Gap of a frustration-free condensate with 4 modes

N bosons with annihilators a, b, c, d have the Hamiltonian H/N, where H = B₁†B₁ + 2B₂†B₂ + B₃†B₃ and
B₁ = 2ac − b²
B₂ = 4ad − bc
B₃ = 2bd − c²
Bound the least nonzero level Δ as N → ∞.

All bounds are rounded outwards (lower ones down, upper ones up). The percentage width comes from the printed bounds.

H is a sum of positive terms hᵢⱼ, one for each pair of particles. On monomials in the creation operators it acts by differentiation, and is an integer matrix. It conserves n(b) + 2n(c) + 3n(d). Two particles: H = [[4,−4], [−2,2]] on ac,b²; H = [[32,−8], [−8,2]] on ad,bc; H = [[4,−4], [−2,2]] on bd,c²; and H = 0 on any other pair. So a pair term has norm 34.

Upper bounds. A condensate φ on which every B vanishes has zero energy. Move one boson to an eigenvector of the weighted sum of ∇B∇Bᵀ/|φ|². That state is an eigenstate of H/N up to an error of order 1/√N, so each nonzero eigenvalue x is at least Δ. A search for condensates with low x gave these examples. By amplitudes a:b:c:d,
1:0:0:0 has [[0,0,0,0], [0,0,0,0], [0,0,4,0], [0,0,0,32]], x²(x − 4)(x − 32) = 0, so Δ ≤ 4.
0:0:0:1 has [[32,0,0,0], [0,4,0,0], [0,0,0,0], [0,0,0,0]], x²(x − 4)(x − 32) = 0, so Δ ≤ 4.
1:6:18:27 has [[12312,−2160,−612,432], [−2160,1854,−876,252], [−612,−876,686,−240], [432,252,−240,88]]/545, x²(297025x² − 8142300x + 27736052) = 0, so Δ ≤ 3.987.
1:2:2:1 has [[24,−16,−4,16], [−16,14,−4,−4], [−4,−4,14,−16], [16,−4,−16,24]]/5, x²(5x − 26)(x − 10) = 0, so Δ ≤ 26/5.
1:4:8:8 has [[2304,−640,−224,256], [−640,448,−208,64], [−224,−208,292,−160], [256,64,−160,96]]/145, x²(21025x² − 455300x + 1529728) = 0, so Δ ≤ 4.159.

Lower bounds. H² sums products of pair terms that coincide (≥ 0), share one particle (T) or are disjoint (R ≥ 0). If T + tR ≥ κH for n particles and some fixed t, averaging over the n-subsets of N particles gives T + tR(n − 3)/(N − 3) ≥ κH(N − 2)/(n − 2). For large N the left side is at most H², so Δ ≥ κ/(n − 2). For n = 3, κ is the least generalized eigenvalue away from the zero mode. On the classes of connected states on which H acts, leaving out repeated spectra:
a²c,ab²: H = [[8,−4], [−4,2]], T = [[32,−16], [−16,8]], κ = 4
a²d,abc,b³: H = [[64,−8,0], [−16,6,−12], [0,−2,6]], T = [[2048,−288,96], [−576,96,−72], [32,−12,24]], κ² − 36κ + 120 = 0, κ = 18 − 2√51
abd,ac²,b²c: H = [[36,−4,−16], [−2,10,−4], [−8,−4,6]], T = [[320,−96,−112], [−48,64,−8], [−56,−8,32]], 11κ² − 160κ + 496 = 0, κ = (80 − 4√59)/11
So Δ ≥ 3.71.
For n = 4, t = 1, κ is the least generalized eigenvalue away from the zero mode. On the classes of connected states on which H acts, leaving out repeated spectra:
a³c,a²b²: H = [[12,−4], [−6,2]], T + R = [[96,−32], [−48,16]], κ = 8
a³d,a²bc,ab³: H = [[96,−8,0], [−24,10,−12], [0,−4,6]], T + R = [[6144,−576,96], [−1728,224,−120], [96,−40,48]], κ² − 72κ + 496 = 0, κ = 36 − 20√2
a²bd,a²c²,ab²c,b⁴: H = [[68,−4,−16,0], [−2,18,−4,0], [−16,−8,10,−24], [0,0,−2,12]], T + R = [[2688,−192,−688,384], [−96,256,−56,96], [−688,−112,264,−384], [32,16,−32,120]], 19κ³ − 1206κ² + 20168κ − 93632 = 0, κ = 7.944
a²cd,ab²d,abc²,b³c: H = [[72,−4,−16,0], [−4,42,−4,−24], [−16,−4,14,−12], [0,−8,−4,12]], T + R = [[3232,−368,−816,288], [−368,840,−40,−432], [−816,−40,320,−144], [96,−144,−48,144]], 29κ³ − 2152κ² + 42752κ − 231360 = 0, κ = 8.979
a²d²,abcd,ac³,b³d,b²c²: H = [[128,−8,0,0,0], [−32,42,−12,−12,−32], [0,−2,18,0,−4], [0,−2,0,18,−4], [0,−8,−6,−6,12]], T + R = [[12288,−1088,96,96,256], [−4352,1120,−456,−456,−544], [64,−76,264,48,−32], [64,−76,48,264,−32], [256,−136,−48,−48,152]], (κ − 12)(κ³ − 130κ² + 3448κ − 24160) = 0, κ = 11.72
So Δ ≥ 3.85.

Lower bounds on Δ as n grows. Knabe's version uses only the n-particle gap ε and the pair term's norm, and the other columns are κ/(n − 2):
n | largest matrix | gap ε of H ≥ | Knabe (ε − 34)/(n − 2) | t = 0 | t = 1 | t = 100 | seconds
3 | 3 | 9.857 | none | 3.71 | 3.71 | 3.71 | 0.05
4 | 5 | 13.8 | none | 3.73 | 3.85 | 3.85 | 0.07
5 | 6 | 17.78 | none | 3.75 | 3.905 | 3.905 | 0.1
7 | 10 | 25.76 | none | 3.78 | 3.930 | 3.937 | 0.1
10 | 18 | 37.64 | 0.455 | 3.79 | 3.946 | 3.948 | 0.2
15 | 36 | 57.49 | 1.80 | 3.80 | 3.955 | 3.956 | 0.4
25 | 91 | 97.17 | 2.74 | 3.81 | 3.960 | 3.961 | 1

So 3.961 ≤ Δ ≤ 3.987, a width of 0.65% of the upper bound. A worst state (uncertified) at n = 25, t = 100 has mean composition 76:20:4:<1%, against <1:3:30:67% for the best condensate above.